Three qubits on a chain with Heisenberg exchange, and two modes with bond and transverse coupling

With Pauli matrices X, Y, Z and untruncated oscillators a and b, in units of a's quantum,
H = 0.5(Z₁ + Z₂ + Z₃) + 0.25(X₁X₂ + Y₁Y₂ + Z₁Z₂ + X₂X₃ + Y₂Y₃ + Z₂Z₃) + a†a + 2b†b + 0.15(X₁X₂ + Y₁Y₂ + Z₁Z₂ − X₂X₃ − Y₂Y₃ − Z₂Z₃)(a + a†) + 0.3(X₁ + X₂ + X₃)(b + b†).
Bound the ground energy E from below, by sums of squares and by constraints on the ground state's moments.

Bounds are rounded outwards (lower ones down, upper ones up). Gaps and percentages come from the printed numbers, unless stated otherwise.

H is real and commutes with Z₁Z₂Z₃(−1)^(b†b) and the relabelling (3 → 1, 1 → 3, a → −a). A Ritz state with up to 8 quanta gives E ≤ −1.6748680, which is S ≈ 0.175 below the uncoupled level at −1.500. Dropping the squares A†A with A = 0.15(X₁X₂ + Y₁Y₂ + Z₁Z₂ − X₂X₃ − Y₂Y₃ − Z₂Z₃) + a and 2A†A with A = 0.15(X₁ + X₂ + X₃) + b leaves −0.27 + 0.5(Z₁ + Z₂ + Z₃) + 0.205(X₁X₂ + X₂X₃) + 0.295(Y₁Y₂ + Z₁Z₂ + Y₂Y₃ + Z₂Z₃) − 0.045(X₁X₃ − Y₁Y₃ − Z₁Z₃), so E ≥ −1.8150, a gap of 0.80 S.

Any other squares A†A may be dropped too, if what remains acts on the qubits alone. Letting A combine a, a†, b, b† and qubit operators of the same symmetry gives −1.6856, closing 92% of that gap. Further terms in A, the best pair first, with the runners-up in brackets:
X₁X₃a and X₁X₃a†: −1.67583, 99% closed (in their place, the pair with Y₁Y₃a would reach about −1.67583 and that with Z₁Z₃a −1.67583).

Pruned and rounded, such a certificate is H = R + Σ Qᵢⱼvᵢ†vⱼ, with Q positive semidefinite and given by its lower triangle:
v = (X₁X₂ − X₂X₃, Z₁Z₂ − Z₂Z₃, i(X₁Y₂Z₃ − Z₁Y₂X₃), i(X₁Z₂Y₃ − Y₁Z₂X₃), a, a†, X₁X₃a),
Q = [0.071; 0.032, 0.049; −0.042, −0.061, 0.093; 0.031, 0.017, −0.037, 0.033; 0.017, 0.072, −0.051, −0.033, 0.241; 0.057, 0.032, −0.051, 0.036, 0, 0.055; −0.076, 0.069, −0.15, 0.046, 0, 0, 0.704].
v = (X₁ + X₃, X₂, b),
Q = [0.046; 0.045, 0.046; 0.3, 0.3, 2].
Expanding reproduces H's terms with oscillators, here up to adjoints and relabelling:
X₁b: 0.3
X₂b: 0.3
X₁X₂a: 0.017 + 0.057 + 0.076 = 0.15
Y₁Y₂a: 0.15
Z₁Z₂a: 0.072 + 0.032 + 0.046 = 0.15
a†a: 0.241 + 0.055 + 0.704 = 1
b†b: 2
iX₁Y₂Z₃a: 0.051 − 0.051 = 0
iX₁Z₂Y₃a: −0.069 + 0.033 + 0.036 = 0
What remains is R = −0.685 + 0.5(Z₁ + Z₂ + Z₃) + 0.112(X₁X₂ + X₂X₃) + 0.252(Y₁Y₂ + Y₂Y₃) + 0.166(Z₁Z₂ + Z₂Z₃) + 0.118X₁X₃ + 0.254Y₁Y₃ + 0.164Z₁Z₃, whose lowest eigenvalue gives E ≥ −1.721. This short version closes 67% of the first gap.

Allowing every A that is linear in the oscillators is the same as minimizing ⟨H⟩ over moments of degree 2 with all ⟨A†A⟩ ≥ 0, and gives −1.67561. An eigenstate also has ⟨[H, O]⟩ = 0, which that optimum violates. Of the most violated cases, these four gain most, with shares from unrounded bounds:
[H, Z₁Z₂a] = −0.15 + 0.15(X₁X₂ + Y₁Y₂ + Z₁Z₃) − 0.15i(Z₁X₂Y₃ − Z₁Y₂X₃) − Z₁Z₂a + 0.5i(Z₁X₂Y₃a − Z₁Y₂X₃a) − 0.6i(Y₁Z₂ab + Y₁Z₂b†a + Z₁Y₂ab + Z₁Y₂b†a) − 0.3i(Z₁X₂Y₃a² + Z₁X₂Y₃a†a − Z₁Y₂X₃a² − Z₁Y₂X₃a†a) has the mean 0.0030. Imposed alone, it closes 2.2% of what is left.
[H, Z₁a] = −0.15Z₂ + 0.15i(X₁Y₂ − Y₁X₂) + 0.15(Z₁X₂X₃ + Z₁Y₂Y₃ + Z₁Z₂Z₃) − Z₁a + 0.5i(X₁Y₂a − Y₁X₂a) − 0.6i(Y₁ab + Y₁b†a) + 0.3i(X₁Y₂a² + X₁Y₂a†a − Y₁X₂a² − Y₁X₂a†a) has the mean −0.0030. Imposed alone, it closes 2.1% of what is left.
[H, X₁X₂a] = −0.15 + 0.15(Y₁Y₂ + Z₁Z₂ + X₁X₃) − 0.15i(X₁Y₂Z₃ − X₁Z₂Y₃) − X₁X₂a + i(X₁Y₂a + Y₁X₂a) + 0.5i(X₁Y₂Z₃a − X₁Z₂Y₃a) − 0.3i(X₁Y₂Z₃a² + X₁Y₂Z₃a†a − X₁Z₂Y₃a² − X₁Z₂Y₃a†a) has the mean 0.0030. Imposed alone, it closes 2.1% of what is left.
[H, Y₁Y₂a] = −0.15 + 0.15(X₁X₂ + Z₁Z₂ + Y₁Y₃) + 0.15i(Y₁X₂Z₃ − Y₁Z₂X₃) − i(X₁Y₂a + Y₁X₂a) − Y₁Y₂a − 0.5i(Y₁X₂Z₃a − Y₁Z₂X₃a) + 0.6i(Y₁Z₂ab + Y₁Z₂b†a + Z₁Y₂ab + Z₁Y₂b†a) + 0.3i(Y₁X₂Z₃a² + Y₁X₂Z₃a†a − Y₁Z₂X₃a² − Y₁Z₂X₃a†a) has the mean 0.0030. Imposed alone, it closes 2.1% of what is left.
A ground state has ⟨O†[H, O]⟩ ≥ 0 as well, since O cannot lower its energy. The cases that limit the fourth moments are
O = a²: ⟨0.3(X₁X₂a†²a + Y₁Y₂a†²a + Z₁Z₂a†²a − X₂X₃a†²a − Y₂Y₃a†²a − Z₂Z₃a†²a) + 2a†²a²⟩ ≤ 0.
O = ab: ⟨0.3(X₁a†b†a + X₂a†b†a + X₃a†b†a) + 0.15(X₁X₂a†b†b + Y₁Y₂a†b†b + Z₁Z₂a†b†b − X₂X₃a†b†b − Y₂Y₃a†b†b − Z₂Z₃a†b†b) + 3a†b†ab⟩ ≤ 0.
O = b²: ⟨0.6(X₁b†²b + X₂b†²b + X₃b†²b) + 4b†²b²⟩ ≤ 0.

In the table O runs over the products whose commutator fits the degree, and ⟨Oᵢ†[H, Oⱼ]⟩ is a positive matrix. A row keeps the bound from a subset of its constraints if that came out higher.
constraints | moments | lower bound | gap/S | time
degree 2: squares | 137 | −1.67561 | 0.0042 | 30 ms
and [H, O] | 137 | −1.67539 | 0.0030 | 30 ms
and O†[H, O] | 137 | −1.67539* | 0.0030 | 0.2 s
degree 4: squares alone | 595 | −1.67561 | 0.0042 | 1 s
and O†[H, O] for O = a², ab, b² | 595 | −1.6748706 | 1.5e-5 | 1 s
and [H, O] | 595 | −1.6748700 | 1.1e-5 | 2 s
and O†[H, O] | 595 | −1.6748700* | 1.1e-5 | 20 s
*Proved, but the solver was too inaccurate to tell whether these constraints give more.
Squares of degree 4 alone gain nothing, as their quartic terms cannot cancel. The solver's residuals are bounded with the ground state's ‖aᵏψ‖ ≤ 0.9ᵏ and ‖bᵏψ‖ ≤ 0.45ᵏ, which follow from taking those powers for O. Maximizing ⟨H⟩ under the last row's constraints gives E ≤ −1.674836 with no trial state.

With ⟨H⟩ held below the Ritz bound, the sixth row encloses these moments of the equal mixture of ground states:
moment | first row's optimum (uncertified) | proved
⟨Z₁⟩ | −0.606 | [−0.6065, −0.6064]
⟨Z₂⟩ | 0.232 | [0.2328, 0.2330]
⟨X₁X₂⟩ | −0.618 | [−0.6189, −0.6188]
⟨Y₁Y₂⟩ | −0.618 | [−0.6189, −0.6188]
⟨Z₁Z₂⟩ | −0.618 | [−0.6189, −0.6188]
⟨X₁b⟩ | −0.062 | [−0.0626, −0.0625]
⟨X₂b⟩ | 0.024 | [0.0240, 0.0241]
⟨X₁X₂a⟩ | −0.175 | [−0.1723, −0.1722]
⟨Y₁Y₂a⟩ | −0.175 | [−0.1723, −0.1722]